Quantum Max Cut on a graph with 10 vertices and 21 edges

On 10 qubits, hᵢⱼ = (1 − SWAPᵢⱼ)/2 projects on a singlet. Bound the top eigenvalue λ of Σ hᵢⱼ over the 21 edges 1–2, 1–3, 1–9, 2–3, 2–6, 2–10, 3–4, 3–7, 3–9, 4–5, 4–6, 4–10, 5–6, 5–9, 6–7, 6–9, 7–8, 7–10, 8–9, 8–10, 9–10.

Bounds are rounded outwards (lower ones down, upper ones up). Percentages come from the printed bounds, and the share of λ that the matching achieves is rounded down.

Any state's score bounds λ from below. A maximum cut, {1,3,5,6,8,10} | {2,4,7,9}, misses 1–3, 5–6, 8–10, and scores 18/2 as a product state. Singlets on the matching 1–3, 2–10, 4–5, 6–9, 7–8 leave 1/4 on the other edges, and score 5 + 16/4 = 9.

From above, a star of d edges has Σh ≤ (d+1)/2, so the positive parts of 2⟨h⟩ − 1 form a fractional matching. Its dual, yᵢ + yⱼ ≥ 1 with y = 1/2 on every vertex, gives λ ≤ (21 + 5)/2 = 13.

Squares of Hermitian operators are nonnegative, and expand by h² = h and {hᵢⱼ, hᵢₖ} = (hᵢⱼ + hᵢₖ − hⱼₖ)/2. Images are under the 6 symmetries generated by (4 7)(5 8)(6 10) and (1 5)(2 4)(3 6).
  (5 − 2(h₁,₂ + h₂,₃ + h₂,₆ + h₂,₁₀))² = 25 − 10(h₁,₂ + h₂,₃ + h₂,₆ + h₂,₁₀) − 2(h₁,₃ + h₁,₆ + h₁,₁₀ + h₃,₆ + h₃,₁₀ + h₆,₁₀), weight 18, 3 images
  (7 − 2(h₁,₉ + h₃,₉ + h₅,₉ + h₆,₉ + h₈,₉ + h₉,₁₀))² ≤ 49 − 14(h₁,₉ + h₃,₉ + h₅,₉ + h₆,₉ + h₈,₉ + h₉,₁₀) − 2(h₁,₃ + h₅,₆ + h₈,₁₀) (non-edges dropped), weight 3
  (3 − 2(h₁,₃ + h₁,₉ + h₃,₉))² = 9 − 6(h₁,₃ + h₁,₉ + h₃,₉), weight 23, 3 images
The weighted sum is ≥ 0, with constant 3×18×25 + 3×49 + 3×23×9 = 2118. Dropping non-edges, each coefficient of −h should reach 180:
  1–2, 4–5, 7–8: 18×10 = 180
  1–3, 5–6, 8–10: 18×2 + 3×2 + 23×6 = 180
  1–9, 5–9, 8–9: 3×14 + 23×6 = 180
  2–3, 4–6, 7–10: 18×10 = 180
  2–6, 2–10, 3–4, 3–7, 4–10, 6–7: 18×10 = 180
  3–9, 6–9, 9–10: 3×14 + 23×6 = 180
So λ ≤ 2118/180 < 11.7667.

Diagonalization certifies 10.91881 ≤ λ ≤ 10.91882. Measured from the lower end, the stars are 19% off and these squares 7.8%. At level k of a hierarchy, a semidefinite program finds the best sum of squares of degree-k polynomials in Paulis or swaps:
  Pauli level 1 (12 moments): λ ≤ 16.5001, 51% off
  swap level 1 (132 moments): λ ≤ 11.0708, 1.4% off
  Pauli level 2 (132 moments): λ ≤ 10.9760, 0.52% off
  swap level 1 plus products of two edges (602 moments, 1 s): λ ≤ 10.91882, <0.001% off

Uncertified ⟨h⟩ at swap level 1 (in brackets, the top eigenstate), for one edge of each symmetry class: 0.57 (0.61) on 1–2, 0.22 (0.06) on 1–3, 0.55 (0.58) on 1–9, 0.54 (0.59) on 2–3, 0.64 (0.63) on 2–6, 0.53 (0.56) on 3–9.

Total spin 5 scores 0. For each lower total spin S, the top eigenvalue, and its bound from swap level 1 with ⟨hS²⟩ = S(S+1)⟨h⟩ imposed:
  S = 4, irrep [9,1], dimension 10 − 1 = 9: x/2 ≈ 4.225, where x² − 12x + 30 = 0; bound 4.225
  S = 3, irrep [8,2], dimension 45 − 10 = 35: 7.407; bound 7.453
  S = 2, irrep [7,3], dimension 120 − 45 = 75: 9.601; bound 9.713
  S = 1, irrep [6,4], dimension 210 − 120 = 90: 10.919; bound 11.008
  S = 0, irrep [5,5], dimension 252 − 210 = 42: 10.675; bound 10.818
Only S = 1 has a bound reaching λ.

By the printed squares alone, the matching achieves 9/11.7667 ≥ 76.4% of λ.